At which order in the interaction does each density-matrix bound fail? 1-azabutadiene (H₂CCHCHNH) with its H1–C1–C2–C3 dihedral at 125°, (8e, 7o)

The model geometry is planar Cs, with these bond lengths in Å: C1–C2 1.33; C2–C3 1.46; C3–N 1.26; C1–H1 1.08; C1–H2 1.08; C2–H3 1.08; C3–H4 1.09; N–H5 1.02. Angles: C3–C2–C1 123°, N–C3–C2 128°, H3–C2–C1 121°, H1–C1–C2 122°, H2–C1–C2 121°, H4–C3–C2 116°, H5–N–C3 114°. Dihedrals: N–C3–C2–C1 180°, C3–C2–C1–H1 180°, H5–N–C3–C2 0°. From there the two halves turn rigidly about C1–C2, until the dihedral H1–C1–C2–C3 is 125°. H is the Coulomb Hamiltonian of 8 electrons in the 7 active orbitals of a singlet CASSCF/6-31G solution, with 11 inner orbitals kept full. The orbitals listed are the canonical Hartree–Fock orbitals of this H. This finite model is defined by its integrals in double precision, and its lower bounds say nothing about the continuum.

Orbitals (main atomic weights):
1: σ(C1–C2); C1 2p 36%, C2 2p 33%, C2 2s 13%
2: σ(C–C, C–H, N–H); N 2s 35%, N 2p 30%, C3 2s 9%
3: π(C2–C3, C3–N); C3 2p 42%, N 2p 35%
4: π(C1–C2); C1 2p 42%, C2 2p 32%
5: π*(C1–C2, C3–N); C1 2p 42%, C2 2p 24%, N 2p 21%
6: π*(C2–C3, C3–N); C3 2p 42%, C2 2p 25%, N 2p 23%
7: σ*(C1–C2); C1 2p 26%, C2 2p 25%, C2 2s 24%

The determinant Φ with occupations |2222000⟩ lies at −170.7754 hartree. E is H's lowest singlet eigenvalue, in millihartree (mEh) from there, and −E will be called the correlation energy. Now let F be Φ's Fock operator and H(λ) = F + λ(H − F), with integrals again in double precision. E(λ) is its lowest singlet eigenvalue minus ⟨Φ|H(λ)|Φ⟩. How do the lower bounds on E(λ)/λ² depend on λ?

Energy bounds are rounded outwards (lower ones down, upper ones up). The gaps and percentages that follow come from the printed numbers.

⟨H⟩ is linear in the one- and two-electron density matrices (the moments), so its minimum under conditions that every state obeys is a lower bound, here certified in interval arithmetic. The minimizing moments are called the optimum. With annihilators a, occupations n = a†a and their total N, ⟨B†B⟩ ≥ 0 for any linear combination B of monomials aa (D), a†a† (Q) or a†a (G). For aaa (T1) or a†aa (T2), the three-electron terms cancel in ⟨B†B + BB†⟩ ≥ 0. The moments are spin-invariant, and obey the sum rules ⟨X(N − 8)⟩ = ⟨XS_z⟩ = 0 for X = 1 or a†a.

The orbital energies are −801, −699, −481, −336, 117, 320, 894 mEh. As λ → 0, E/λ² tends to the MP2 energy. In it, moving electrons i,j → a,b gives −c(x² + y² − xy)/Δ, with the repulsion integrals x = (i,a|j,b) and y = (i,b|j,a), the rise Δ in orbital energies, and c = 1, 2 or 4 orderings of the indices. The largest terms are:
4,4 → 5,5: (4,5|4,5) = 101, so −101²/906 = −11.3
3,4 → 5,6: (3,5|4,6) = −61 and (3,6|4,5) = −46, so −4×(61² + 46² − 61×46)/1254 = −9.7
1,4 → 5,7: (1,5|4,7) = −18 and (1,7|4,5) = −78, so −4×(18² + 78² − 18×78)/2148 = −9.3
1,1 → 7,7: (1,7|1,7) = 144, so −144²/3390 = −6.1
3,3 → 6,6: (3,6|3,6) = 85, so −85²/1602 = −4.5
1,4 → 6,7: (1,6|4,7) = 13 and (1,7|4,6) = 53, so −4×(13² + 53² − 13×53)/2351 = −3.9
3,3 → 5,5: (3,5|3,5) = 66, so −66²/1196 = −3.6
From unrounded integrals, all terms add up to −63.36 (uncertified).

Bounds on E/λ², from above by the numerically exact full-CI state Ψ, with each gap as a share of that correlation energy. Pauli caps each spin orbital at one electron, and – was not solved.
λ | weight of Φ | upper | D+Pauli | DQ | DG | DQG | DQG+T1 | DQG+T1+T2
1/32 | 0.99996 | −64.037 | −109480 (170864%) | −204.1 (219%) | −68.07 (6.3%) | −65.941 (3.0%) | −64.253 (0.34%) | –
1/16 | 0.99982 | −64.727 | −55096 (85021%) | −203.1 (214%) | −68.84 (6.4%) | −66.660 (3.0%) | −64.939 (0.33%) | –
1/8 | 0.9993 | −66.1630 | −27883 (42043%) | −201.1 (204%) | −70.44 (6.5%) | −68.17 (3.0%) | −66.372 (0.32%) | −66.1633 (0.00045%)
1/4 | 0.9967 | −69.2770 | −14250 (20470%) | −198.1 (186%) | −73.94 (6.7%) | −71.47 (3.2%) | −69.507 (0.33%) | −69.2788 (0.0026%)
1/2 | 0.9832 | −76.7289 | −7414 (9563%) | −199.6 (160%) | −82.49 (7.5%) | −79.51 (3.6%) | −77.103 (0.49%) | −76.7401 (0.015%)
1 | 0.875 | −99.9099 | −3982 (3886%) | −231.0 (131%) | −109.96 (10%) | −105.42 (5.5%) | −101.005 (1.1%) | −99.9970 (0.087%)
2 | 0.076 | −200.431 | −2232 (1014%) | −711 (255%) | −220.9 (10%) | −208.73 (4.1%) | −203.08 (1.3%) | −201.173 (0.37%)
−1/2 | 0.9924 | −54.4659 | −10839 (19801%) | −231.0 (324%) | −57.87 (6.2%) | −56.264 (3.3%) | −54.867 (0.74%) | −54.4702 (0.0079%)
−1 | 0.977 | −47.9788 | −5874 (12143%) | −332 (592%) | −51.91 (8.2%) | −50.34 (4.9%) | −48.767 (1.6%) | −48.0046 (0.054%)
seconds at λ = 1 | – | – | 0.2 | 0.2 | 0.2 | 0.3 | 0.7 | 6.5

If a gap in E goes as λᵖ, then doubling λ multiplies the gap in E/λ² by 2ᵖ⁻².
conditions | λ | p
D+Pauli | 1/32 to 1/16 | 2 + log₂(55031.273/109415.963) = 1.0
DQ | 1/32 to 1/16 | 2 + log₂(138.373/140.063) = 2.0
DG | 1/32 to 1/16 | 2 + log₂(4.113/4.033) = 2.0
DQG | 1/32 to 1/16 | 2 + log₂(1.933/1.904) = 2.0
DQG+T1 | 1/32 to 1/16 | 2 + log₂(0.212/0.216) = 2.0
DQG+T1+T2 | 1/4 to 1/2 | 2 + log₂(0.0112/0.0018) = 4.6
To judge by these couplings: D+Pauli fails already at first order; DQ, DG, DQG and DQG+T1 get the second-order (MP2) term wrong; DQG+T1+T2 has an error that falls much faster than λ².

An eigenvalue is the least value of a condition's mean square over B with coefficients of norm 1. These are uncertified, like the moments below (– if above −10⁻⁵).
λ | 1/8 | 1/4 | 1/2 | 1 | 2 | −1/2 | −1
G at the DQ optimum | −0.0078 | −0.032 | −0.15 | −0.63 | −2.0 | −0.13 | −0.71
T1 at the DQG optimum | −0.00006 | −0.00027 | −0.0012 | −0.0061 | −0.053 | −0.00065 | −0.0023
T2 at the DQG optimum | −0.00010 | −0.00045 | −0.0020 | −0.011 | −0.082 | −0.0010 | −0.0034

At λ = 1/4, the DQ optimum violates G, for example on orbitals 5 [π*(C1–C2, C3–N)] and 6 [π*(C2–C3, C3–N)]. Take B₁ = a†₆↑a₅↓ and B₂ = a†₅↑a₆↓.
rounded mean of | Ψ | DQ
B₁†B₁ = n₅↓(1−n₆↑) = n₅↓ − n₅↓n₆↑ | 0.0015 | 0.0005
B₂†B₂ = (1−n₅↑)n₆↓ = n₆↓ − n₅↑n₆↓ | 0.0005 | 0.0005
B₁†B₂ = a†₅↓a₆↑a†₅↑a₆↓ = −a†₅↑a†₅↓a₆↓a₆↑ | −0.0006 | −0.0020
In the last column the cross term's size exceeds the Cauchy–Schwarz limit √(0.0005×0.0005) = 0.0005. For B = B₁ + B₂, ⟨B†B⟩ = 0.0005 + 0.0005 − 2×0.0020 = −0.0030, against 0.0008 in Ψ.

At λ = 1/4, the DQG optimum violates T1, for example on orbitals 3 [π(C2–C3, C3–N)], 4 [π(C1–C2)], 5 [π*(C1–C2, C3–N)] and 6 [π*(C2–C3, C3–N)]. Take B₁ = a₅↑a₃↓a₃↑ and B₂ = a₆↑a₄↑a₃↓ (braces are anticommutators).
rounded mean of | Ψ | DQG
{B₁†, B₁} = n₃↑n₃↓n₅↑ + (1−n₃↑)(1−n₃↓)(1−n₅↑) = 1 − n₃↑ − n₃↓ − n₅↑ + n₃↑n₃↓ + n₃↑n₅↑ + n₃↓n₅↑ | 0.00154 | 0.00161
{B₂†, B₂} = n₃↓n₄↑n₆↑ + (1−n₃↓)(1−n₄↑)(1−n₆↑) | 0.00030 | 0.00005
{B₁†, B₂} = −[n₃↓ + (1−n₃↓)]a†₃↑a†₅↑a₆↑a₄↑ = −a†₃↑a†₅↑a₆↑a₄↑ | −0.00050 | −0.00045
In the last column the cross term's size exceeds the Cauchy–Schwarz limit √(0.00161×0.00005) = 0.00028. For B = B₁ + 3B₂, ⟨B†B + BB†⟩ = 0.00161 + 9×0.00005 − 6×0.00045 = −0.00064, against 0.00124 in Ψ.

At λ = 1/4, the DQG optimum violates T2, for example on orbitals 3 [π(C2–C3, C3–N)], 4 [π(C1–C2)], 5 [π*(C1–C2, C3–N)] and 6 [π*(C2–C3, C3–N)]. Take B₁ = a†₃↓a₆↑a₄↑ and B₂ = a†₃↓a₅↑a₃↑.
rounded mean of | Ψ | DQG
{B₁†, B₁} = (1−n₃↓)n₄↑n₆↑ + n₃↓(1−n₄↑)(1−n₆↑) = n₃↓ − n₃↓n₄↑ − n₃↓n₆↑ + n₄↑n₆↑ | 0.00151 | 0.00154
{B₂†, B₂} = n₃↑(1−n₃↓)n₅↑ + (1−n₃↑)n₃↓(1−n₅↑) | 0.00027 | 0.00002
{B₁†, B₂} = [(1−n₃↓) + n₃↓]a†₄↑a†₆↑a₅↑a₃↑ = a†₄↑a†₆↑a₅↑a₃↑ | 0.00050 | 0.00045
In the last column the cross term's size exceeds the Cauchy–Schwarz limit √(0.00154×0.00002) = 0.00018. For B = B₁ − 3B₂, ⟨B†B + BB†⟩ = 0.00154 + 9×0.00002 − 6×0.00045 = −0.00098, against 0.00094 in Ψ.

At λ = 2, the DQ optimum violates G, for example on orbitals 1 [σ(C1–C2)], 2 [σ(C–C, C–H, N–H)] and 7 [σ*(C1–C2)]. Take B₁ = a†₁↑a₂↓ and B₂ = a†₇↑a₂↓.
rounded mean of | Ψ | DQ
B₁†B₁ = (1−n₁↑)n₂↓ = n₂↓ − n₁↑n₂↓ | 0.072 | −0.070
B₂†B₂ = n₂↓(1−n₇↑) = n₂↓ − n₂↓n₇↑ | 0.920 | −0.236
B₁†B₂ = −n₂↓a†₇↑a₁↑ | −0.004 | 0.629
The last column's −0.236 for B₂ is already impossible, and the cross term makes it worse. For B = B₁ − B₂, ⟨B†B⟩ = −0.070 − 0.236 − 2×0.629 = −1.564, against 1.000 in Ψ.

At λ = −1, the DG optimum violates Q, for example on orbitals 1 [σ(C1–C2)] and 2 [σ(C–C, C–H, N–H)]. Take B₁ = a†₂↑a†₂↓ and B₂ = a†₁↑a†₁↓.
rounded mean of | Ψ | DG
B₁†B₁ = (1−n₂↑)(1−n₂↓) = 1 − n₂↑ − n₂↓ + n₂↑n₂↓ | 0.0005 | 0.0024
B₂†B₂ = (1−n₁↑)(1−n₁↓) = 1 − n₁↑ − n₁↓ + n₁↑n₁↓ | 0.0013 | 0.0022
B₁†B₂ = a₂↓a₂↑a†₁↑a†₁↓ = a†₁↑a†₁↓a₂↓a₂↑ | 0.0002 | 0.0032
In the last column the cross term's size exceeds the Cauchy–Schwarz limit √(0.0024×0.0022) = 0.0023. For B = B₁ − B₂, ⟨B†B⟩ = 0.0024 + 0.0022 − 2×0.0032 = −0.0018, against 0.0014 in Ψ.

The DQ gap is 13 times the DG gap with repulsion (λ = 1), and 72 times it with attraction (λ = −1).